Sharing the kinetic energy among the terms of the potential −0.25/√r + r^(3/2) in two dimensions

In the continuum in two dimensions, H = −∇² + V(r) (ħ = 1, mass ½), with V(r) = −0.25/√r + r^(3/2). Bound the lowest level E for |m| = 1, |m| = 2 and |m| = 4 by splitting H into two one-term problems. Errors, in brackets, are relative to the kinetic energy.

Bounds are rounded outwards (lower ones down, upper ones up), and the scaled levels ε are rounded down. Errors come from the printed numbers.

Give each term a share x of T = −∇². The lowest level of a sum is at least the sum of the lowest levels, which by scaling are 0.25^(4/3) ε/x^(1/3) for −0.25/√r and x^(3/7) ε for r^(3/2). Each ε is the level for coefficients of unit size. It depends on λ, where the centrifugal term is (λ² − ¼)/r². Validated node counts bound ε from below. The best shares make ⟨T⟩ equal in the pieces' own ground states. Next, λ²/r² can have its own shares y, so that a piece's kinetic part is proportional to x(−d²/dr² − 1/(4r²)) + yλ²/r², and its own λ is λ√(y/x). The best y make the pieces agree on ⟨1/r²⟩ too. Moments are uncertified, as is a piece's slack, which is its energy in the true state minus its lowest level. Errors are measured from the middle of the true level's interval.

For |m| = 1, λ = 1, and the true level has 3.278163 < E < 3.278164, ⟨T⟩ ≈ 1.53 and ⟨1/r²⟩ ≈ 0.791. With ε = −0.34284 and 3.49335, equal shares give −0.068 + 2.596, or E ≥ 2.52 (50%), and ⟨T⟩ ≈ 0.0454 and 2.22. Shares 0.0357 and 0.9643 give −0.16398 + 3.43935, or E ≥ 3.2753 (0.19%), with ⟨T⟩ ≈ 1.53 and 1.53, and ⟨1/r²⟩ ≈ 0.943 and 0.786. With both kinds of share:
term | x | y | own λ | ε | level | ⟨1/r²⟩ | share of slack
−0.25/√r | 0.021 | 0.0486 | 1.5213 | −0.28471 | −0.162524 | 0.792 | 97%
r^(3/2) | 0.979 | 0.9514 | 0.98580 | 3.47147 | 3.440037 | 0.791 | 3%
This sums to E ≥ 3.27751 (0.043%), so y removes 77% of the error. The radial function r exp(−½(r/b)²) has ⟨H⟩ ≈ 2/b² − 0.229766/√b + 1.60836b^(3/2). At b = 1.14 that is 1.53894 − 0.21520 + 1.95767, so E ≤ 3.2815 (0.22%). The radial function r exp(−½(r/b)^1.9) has ⟨H⟩ ≈ 1.807005/b² − 0.224758/√b + 1.7336518b^(3/2). At b = 1.09 that is 1.520920 − 0.215279 + 1.972884, so E ≤ 3.27853 (0.024%).

For |m| = 2, λ = 2, and the true level has 4.801207 < E < 4.801208, ⟨T⟩ ≈ 2.16 and ⟨1/r²⟩ ≈ 0.369. With ε = −0.248875 and 4.98674, equal shares give −0.049 + 3.705, or E ≥ 3.65 (53%), and ⟨T⟩ ≈ 0.0329 and 3.18. Shares 0.0217 and 0.9783 give −0.14052 + 4.94007, or E ≥ 4.7995 (0.079%), with ⟨T⟩ ≈ 2.16 and 2.16, and ⟨1/r²⟩ ≈ 0.412 and 0.368. With both kinds of share:
term | x | y | own λ | ε | level | ⟨1/r²⟩
−0.25/√r | 0.011 | 0.0263 | 3.0925 | −0.197246 | −0.139679 | 0.369
r^(3/2) | 0.989 | 0.9737 | 1.9845 | 4.96416 | 4.940684 | 0.369
This sums to E ≥ 4.80100 (0.0096%), so y removes 88% of the error. The radial function r² exp(−½(r/b)^1.9) has ⟨H⟩ ≈ 2.662533/b² − 0.195589/√b + 2.416616b^(3/2). At b = 1.11 that is 2.160972 − 0.185645 + 2.826130, so E ≤ 4.80146 (0.012%).

For |m| = 4, λ = 4, and the true level has 7.6237015 < E < 7.6237016, ⟨T⟩ ≈ 3.36 and ⟨1/r²⟩ ≈ 0.170. With ε = −0.170467 and 7.78024, equal shares give −0.034 + 5.781, or E ≥ 5.74 (56%), and ⟨T⟩ ≈ 0.0225 and 4.95. Shares 0.0117 and 0.9883 give −0.118258 + 7.741096, or E ≥ 7.62283 (0.026%), with ⟨T⟩ ≈ 3.37 and 3.36, and ⟨1/r²⟩ ≈ 0.182 and 0.170. With both kinds of share:
term | x | y | own λ | ε | level | ⟨1/r²⟩
−0.25/√r | 0.0057 | 0.0131 | 6.0640 | −0.133238 | −0.1174690 | 0.170
r^(3/2) | 0.9943 | 0.9869 | 3.9851 | 7.7601 | 7.7411122 | 0.170
This sums to E ≥ 7.623643 (0.0017%), so y removes 93% of the error. The radial function r⁴ exp(−½(r/b)^1.9) has ⟨H⟩ ≈ 4.332462/b² − 0.166933/√b + 3.6532518b^(3/2). At b = 1.14 that is 3.333689 − 0.156347 + 4.446690, so E ≤ 7.62404 (0.010%).